Lowest level of an undecomino with free and hard walls

A · · · ·
B C D E F
G H I J K

In the union of these 11 unit squares, a particle has the energy ∫|∇ψ|² + ∮αψ², so that ∂ψ/∂n + αψ = 0 on the boundary. Here α = ∞ (hard, ψ = 0) along the left of ABG and the bottom of GHIJK; and α = 0 (free, or Neumann) on every other wall. Bound the lowest eigenvalue λ, in the continuum. Where is the coarse lower bound's slack?

Bounds are rounded outwards (lower ones down, upper ones up). Gaps come from the printed bounds.

Along a straight run of squares, the energy per unit probability is at least the lowest level of an interval with the same length and end coefficients.

direction | runs | length | α at the ends | level ≥
along x | A | 1 | 0, ∞ | 2.4674
along x | BCDEF, GHIJK | 5 | 0, ∞ | 0.0986
along y | ABG | 3 | 0, ∞ | 0.2741
along y | CH, DI, EJ, FK | 2 | 0, ∞ | 0.6168

No square's two runs are cheaper than B's, so slicing gives λ ≥ 0.3727.

From above, try a piecewise bilinear ψ with these corner values:

 0  1  ·  ·  ·  ·
 0  3  9 13 16 17
 0  3  6  9 11 12
 0  0  0  0  0  0

Summed over A to K, ∫|∇ψ|² = (34 + 54 + 144 + 148 + 160 + 156 + 36 + 144 + 360 + 610 + 796)/6 = 1321/3 and ∫ψ² = (52 + 108 + 1062 + 3154 + 5482 + 7134 + 36 + 252 + 684 + 1204 + 1588)/36 = 5189/9. So λ ≤ 3963/5189 ≤ 0.7638.

Hersch's method gives each shared edge its own number p, and adds p∫ψ² over that edge to the energy on one side and −p∫ψ² on the other, which changes nothing in total. Each square then separates into intervals with these Robin coefficients at their ends (α at walls), and λ is at least the lowest square's level. The table gives each interval's two coefficients and its ground state, with rounded constants and coordinates measured within the square, and adds up the exact levels, each rounded down.

square | x ends: ground state | y ends: ground state | level ≥
A | (∞, 0): sin(πx/2) | (−1.144, 0): cosh(1.32(1−y)) | 2.4674 − 1.7421 = 0.7253
B | (∞, −1.283): sinh(0.948x) | (0.77, 1.144): cos(1.27y − 0.54) | −0.8987 + 1.6250 = 0.7263
C | (1.283, −0.49): sin(0.360x + 0.27) | (0.749, 0): cos(0.771(1−y)) | 0.1297 + 0.5943 = 0.7240
D | (0.49, −0.251): cos(0.328x − 0.98) | (0.785, 0): cos(0.785(1−y)) | 0.1073 + 0.6166 = 0.7239
E | (0.251, −0.111): cos(0.327x − 0.65) | (0.785, 0): cos(0.785(1−y)) | 0.1071 + 0.6166 = 0.7237
F | (0.111, 0): cos(0.327(1−x)) | (0.785, 0): cos(0.785(1−y)) | 0.1070 + 0.6166 = 0.7236
G | (∞, −0.978): sin(0.256x) | (∞, −0.77): sin(0.812y) | 0.0657 + 0.6590 = 0.7247
H | (0.978, −0.49): sin(0.0869x + 0.089) | (∞, −0.749): sin(0.846y) | 0.0075 + 0.7162 = 0.7237
I | (0.49, −0.251): cos(0.328x − 0.98) | (∞, −0.785): sin(0.786y) | 0.1073 + 0.6179 = 0.7252
J | (0.251, −0.111): cos(0.327x − 0.65) | (∞, −0.785): sin(0.786y) | 0.1071 + 0.6179 = 0.7250
K | (0.111, 0): cos(0.327(1−x)) | (∞, −0.785): sin(0.786y) | 0.1070 + 0.6179 = 0.7249

Hence λ ≥ 0.7236, set by F. Subdividing tightens this. Each row below uses the optimal p on its grid for the lower bound, and Rayleigh–Ritz with piecewise biquadratic functions for the upper one. Graded parts grow as 1:3:5:… from both ends.

parts per side | numbers p | functions | lower | upper | gap/upper | time
1 | 14 | 44 | 0.7240 | 0.7263 | 0.32% | 5 ms
2 equal | 72 | 176 | 0.7245 | 0.7257 | 0.17% | 10 ms
4 graded | 320 | 704 | 0.72511 | 0.72540 | 0.040% | 30 ms
8 graded | 1344 | 2816 | 0.725281 | 0.725358 | 0.011% | 90 ms
16 graded | 5504 | 11264 | 0.725331 | 0.725352 | 0.0029% | 0.4 s

With undivided squares, the best p makes all 11 levels equal, and their Lagrange multipliers act as probabilities. On the best trial state the 11 inequalities have a total slack of 0.725352 − 0.7240 ≈ 0.0014. The shares, uncertified, are:

square | multiplier | trial probability | slack
F | 32.8% | 33.0% | <0.1%
E | 26.3% | 26.3% | 0.1%
D | 15.9% | 15.8% | 0.7%
K | 7.3% | 7.3% | <0.1%
J | 5.8% | 5.9% | <0.1%
C | 5.9% | 5.8% | 36.1%
I | 3.5% | 3.5% | 0.1%
H | 1.4% | 1.4% | 1.3%
B | 0.7% | 0.6% | 30.7%
A | 0.2% | 0.2% | 30.2%
G | 0.2% | 0.2% | 0.8%